An interlayer exciton above a metal gate in a magnetic field

The carriers' planes are d = 2 apart, and the nearer is 15 from the gate, so v = 1/√(r² + 4) − 1/√(r² + 1024). In excitonic units the relative motion in the continuum plane has H = −½∇² + V, with V = −v + 0.005r² for equal masses and zero pseudomomentum in a field B = 0.2. Enclose E, the lowest level with angular momentum m = 0.

Bounds are rounded outwards (lower ones down, upper ones up), and coefficients so as to raise the parabola. Gaps and percentages come from the printed numbers.

Near 0, v ≈ 0.46875, and far out v ≈ 510/r³. Since V ≥ −1/r, the Coulomb level with no nodes, n = 1/2, gives E ≥ −1²/(2·0.5²) = −2. V is concave in r², so it lies below the parabola −0.4039 + 0.02549r² that touches at r = 2.1. Its frequency is ω = √0.05098, so E ≤ −0.4039 + ω ≤ −0.1781.

The positive function ψ = (r + 4.9)^(7.35) exp(−1.5r) has
  Hψ/ψ = V − 1.125 + 11.775/(r + 4.9) − 23.33625/(r + 4.9)².
Interval arithmetic shows that this exceeds −0.214 everywhere, so by Barta's theorem E does too.
Some values, each from the unrounded v:
r | r·v | V | parabola | Hψ/ψ
0.06 | 0.0281 | −0.469 | −0.404 | −0.168
0.2 | 0.0933 | −0.466 | −0.403 | −0.179
0.5 | 0.227 | −0.453 | −0.398 | −0.197
1 | 0.416 | −0.411 | −0.378 | −0.211
2 | 0.645 | −0.302 | −0.302 | −0.211
3 | 0.739 | −0.201 | −0.174 | −0.210
5 | 0.774 | −0.0298 | 0.233 | −0.204
10 | 0.682 | 0.432 | 2.15 | −0.00808

Temple's E ≥ ⟨H⟩ − variance/(ρ − ⟨H⟩) needs a floor ρ under all but one level of m = 0. Counting nodes in a staircase below V gives ρ = 0.096. The trial φ = (1 + 0.73r)exp(−0.73r) has Hφ = (0.5329 − 0.1945085r)exp(−0.73r) + Vφ, so ⟨H⟩ ≈ 0.0888 − 0.3250 + 0.0313 = −0.2049, the first term being kinetic, with variance 0.00273. Subtracting 0.00273/0.301 gives E ≥ −0.2140.

Lehmann's and Ritz's bounds from (1 + αr)exp(−αr), with a geometric sequence of α chosen afresh in each row. The moments (uncertified) are Ritz's, and the variance is that of the mixture with the highest Temple bound. Gaps are relative to the last ⟨v⟩.
functions | first α | ratio | ⟨r⟩ | ⟨v⟩ | variance | lower | upper | gap/⟨v⟩ | seconds, given the α
1 | 0.73 | – | 2.13 | 0.325 | 0.0027 | −0.2140 | −0.2049 | 0.027 | 0.03
2 | 0.88 | 1.3 | 2.05 | 0.329 | 2.8e-4 | −0.20879 | −0.20794 | 0.0026 | 0.03
3 | 0.63 | 1.3 | 2.01 | 0.332 | 2.2e-4 | −0.20863 | −0.20850 | 3.9e-4 | 0.03
5 | 0.6 | 1.2 | 2.00 | 0.332 | 9.0e-6 | −0.2085747 | −0.2085709 | 1.1e-5 | 0.05
8 | 0.7 | 1.2 | 2.00 | 0.332 | 9.6e-8 | −0.20857205 | −0.20857191 | 4.2e-7 | 0.07

So −0.20857205 ≤ E ≤ −0.20857191. Half of the variance comes from r < 1.7 with one function, and from r < 6.4 with 8. Relative to ⟨v⟩, the earlier lower bounds fall short of the best upper one by 540% (Coulomb) and 1.6% (Barta).

Some low levels:
m, level | parabola | lower | upper
0, 1 | −0.1781 | −0.20858 | −0.20857
1, 1 | 0.0075 | −0.01977 | −0.01976
0, 2 | 0.1492 | 0.10150 | 0.10151
2, 1 | 0.1492 | 0.12997 | 0.13000
1, 2 | 0.2739 | 0.23021 | 0.23025
0, 3 | 0.3905 | 0.33905 | 0.33918
So 2p lies at least 0.121 below 2s.